Magnetization curves of an Ising model on the body-centred tetragonal lattice, with J₁, J₂, J₄ and J₅

The infinite body-centred tetragonal lattice consists of the integer points (x, y, z) with all three coordinates even or all odd, with metric R² = x² + y² + 3z². Each site has a spin σ = ±1, and H = Σ J σᵢσⱼ, counting each pair once, with couplings labelled by symmetry class.

class | R² | example | pairs per site
1 | 4 | (0,0,0) to (2,0,0) | 2
2 | 5 | (0,0,0) to (1,1,1) | 4
4 | 12 | (0,0,0) to (0,0,2) | 1
5 | 13 | (0,0,0) to (3,1,1) | 8

Bound the least energy per site E₀ at each magnetization M from 0 to 1, for (J₁, J₂, J₄, J₅) = (3, 1, −1, 1), (20, −15, −7, 8), (20, 18, 15, 17), (5, 5, −2, 2) and (4, 1, 2, 4).

With spatial averages M = ⟨σ⟩ and C = ⟨σᵢσⱼ⟩, the energy per site is E = 2J₁C₁ + 4J₂C₂ + J₄C₄ + 8J₅C₅. An inequality that holds in every state of a small cluster can be averaged over all the cluster's symmetry images. That makes it a linear constraint on these moments in any configuration, periodic or not. Below, a, b, c, … are the values on a cluster's sites, in order, and brackets give the classes of their pairs. Coexisting domains of two structures attain the chord between their points (M, E). Kanamori's method proves a chord to be E₀ by writing E minus the chord as a sum of nonnegative terms.

For (3, 1, −1, 1), E = 6C₁ + 4C₂ − C₄ + 8C₅. A search of periodic cells suggests these structures, with moments (M, C₁, C₂, C₄, C₅):
I: σ = −1 only where x − y ≡ 0 mod 4 (2-site cell); (0, −1, 0, 1, 0); E = −7
II: σ = −1 only where x − y ≡ 0 mod 3 (3-site cell); (1/3, −1/3, 1/3, 1, −1/3); E = −13/3
III: σ = −1 only at (0,0,0), with periods (2,2,0), (2,−2,0), (0,0,2) (4-site cell); (1/2, 0, 0, 1, 0); E = −1
IV: σ = +1 everywhere; (1, 1, 1, 1, 1); E = 17

On the triangle a (0,0,0), b (0,2,0), c (3,1,1) [ab in class 1; ac, bc in 5], ⟨(a+b+c)²⟩ = 3 + 2C₁ + 4C₅ ≥ 1, as the sum is odd, so L₁ = 1 + C₁ + 2C₅ ≥ 0.
On the tetrahedron a (0,0,0), b (0,2,0), c (1,1,1), d (3,1,1) [ab, cd in 1; ac, bc in 2; ad, bd in 5], ⟨(a+b+c+d−1)²⟩ = 5 − 8M + 4C₁ + 4C₂ + 4C₅ ≥ 1, so L₂ = 1 − 2M + C₁ + C₂ + C₅ ≥ 0.
Chord I–II is exact, as E − (8M − 7) = 2L₁ + 4L₂ + (1 − C₄) ≥ 0.
On (0,0,0), (3,1,1) [in class 5], L₃ = ⟨(1−a)(1−b)⟩ = 1 − 2M + C₅ ≥ 0.
On (0,0,0), (2,0,0) [in class 1], L₄ = ⟨(1−a)(1−b)⟩ = 1 − 2M + C₁ ≥ 0.
Chord II–III is exact, as E − (20M − 11) = 4L₂ + 4L₃ + 2L₄ + (1 − C₄) ≥ 0.
On (0,0,0), (1,1,1) [in class 2], L₅ = ⟨(1−a)(1−b)⟩ = 1 − 2M + C₂ ≥ 0.
Chord III–IV is exact, as E − (36M − 19) = 8L₃ + 6L₄ + 4L₅ + (1 − C₄) ≥ 0.

So in a field, with energy E − hM, M = 0 for 0 < h < 8, M = 1/3 for 8 < h < 20, M = 1/2 for 20 < h < 36 and M = 1 for h > 36. A linear program at fixed M also bounds E₀, starting from the range that the one-site moment leaves each term alone (Fréchet's inequalities). The table gives its bound at the M of I, II and III as larger clusters are admitted, and the worst gap there, relative to the 7 by which I beats a random arrangement with the same M, which has E = 0.

M | 0 | 1/3 | 1/2 | gap
each term alone (Fréchet) | −19 | −7 | −1 | 171%
plus L on ≤ 3 sites | −11 | −7 | −1 | 57%
plus L on ≤ 4 sites | −7 | −13/3 | −1 | 0

For (20, −15, −7, 8), E = 40C₁ − 60C₂ − 7C₄ + 64C₅. The candidates are:
V: σ = −1 only where x − y ≡ 0, 2 mod 8 (4-site cell); (0, 0, 1/2, 1, −1/2); E = −69
II: M = 1/3, E = −185/3
IV: M = 1, E = 37

On (0,0,0), (2,0,0), (1,1,1) [ab in 1; ac, bc in 2], (a+b−c)² ≥ 1 gives L₆ = 1 + C₁ − 2C₂ ≥ 0.
On the sites of L₂, ⟨(a+b−c+d−1)²⟩ = 5 − 4M − 4C₂ + 4C₅ ≥ 1, so L₇ = 1 − M − C₂ + C₅ ≥ 0.
Chord V–II is exact, as E − (22M − 69) = 21L₁ + 19L₆ + 22L₇ + 7(1 − C₄) ≥ 0.
Chord II–IV is exact, as E − (148M − 111) = 64L₃ + 10L₄ + 30L₆ + 7(1 − C₄) ≥ 0.
So M = 0 for 0 < h < 22, M = 1/3 for 22 < h < 148 and M = 1 for h > 148. At M = 0 the linear program's bound, with Fréchet's inequalities always kept, drops from −69 to −90 without L₁, −107 without L₆ and −91 without L₇. No other single L matters there.

For (20, 18, 15, 17), E = 40C₁ + 72C₂ + 15C₄ + 136C₅. The candidates are:
VI: σ = −1 only where x ≡ 0 mod 2 (2-site cell); (0, 1, −1, 1, −1); E = −153
VII: σ = −1 only where x + y + z ≡ 0 mod 4 (4-site cell); (1/2, 0, 0, 0, 0); E = 0
IV: M = 1, E = 263

On the tetrahedron a (3,1,−1), b (0,0,0), c (0,2,0), d (3,1,1) [bc in 1; ad in 4; ab, ac, bd, cd in 5], ⟨(a+b+c+d−1)²⟩ = 5 − 8M + 2C₁ + 2C₄ + 8C₅ ≥ 1, so L₈ = 2 − 4M + C₁ + C₄ + 4C₅ ≥ 0.
Chord VI–VII is exact, as E − (306M − 153) = 25L₂ + 51L₃ + 47L₅ + 15L₈ ≥ 0.
On (0,0,0), (0,0,2) [in class 4], L₉ = ⟨(1−a)(1−b)⟩ = 1 − 2M + C₄ ≥ 0.
Chord VII–IV is exact, as E − (526M − 263) = 136L₃ + 40L₄ + 72L₅ + 15L₉ ≥ 0.
So M = 0 for 0 < h < 306, M = 1/2 for 306 < h < 526 and M = 1 for h > 526. At M = 0 the linear program's bound drops from −153 to −183 without L₈. No other single L matters there.

For (5, 5, −2, 2), E = 10C₁ + 20C₂ − 2C₄ + 16C₅. The candidates are:
VI: M = 0, E = −28
III: M = 1/2, E = −2
IV: M = 1, E = 44

Chord VI–III is exact, as E − (52M − 28) = 10L₂ + 6L₃ + 10L₅ + 2(1 − C₄) ≥ 0.
Chord III–IV is exact, as E − (92M − 48) = 16L₃ + 10L₄ + 20L₅ + 2(1 − C₄) ≥ 0.
So M = 0 for 0 < h < 52, M = 1/2 for 52 < h < 92 and M = 1 for h > 92. At M = 0 the linear program's bound drops from −28 to −32 without L₂. No other single L matters there.

For (4, 1, 2, 4), E = 8C₁ + 4C₂ + 2C₄ + 32C₅. The candidates are:
VI: M = 0, E = −26
II: M = 1/3, E = −10
VII: M = 1/2, E = 0
IV: M = 1, E = 46

Chord VI–II is exact, as E − (48M − 26) = 2L₁ + 4L₂ + 16L₃ + 2L₈ ≥ 0.
Chord II–VII is exact, as E − (60M − 30) = 4L₂ + 20L₃ + 2L₄ + 2L₈ ≥ 0.
Chord VII–IV is exact, as E − (92M − 46) = 32L₃ + 8L₄ + 4L₅ + 2L₉ ≥ 0.
So M = 0 for 0 < h < 48, M = 1/3 for 48 < h < 60, M = 1/2 for 60 < h < 92 and M = 1 for h > 92. At M = 0 the linear program's bound drops from −26 to −30 without L₈. No other single L matters there.

The searches whose results were kept took under 0.01 s, with candidate clusters and inequalities already listed.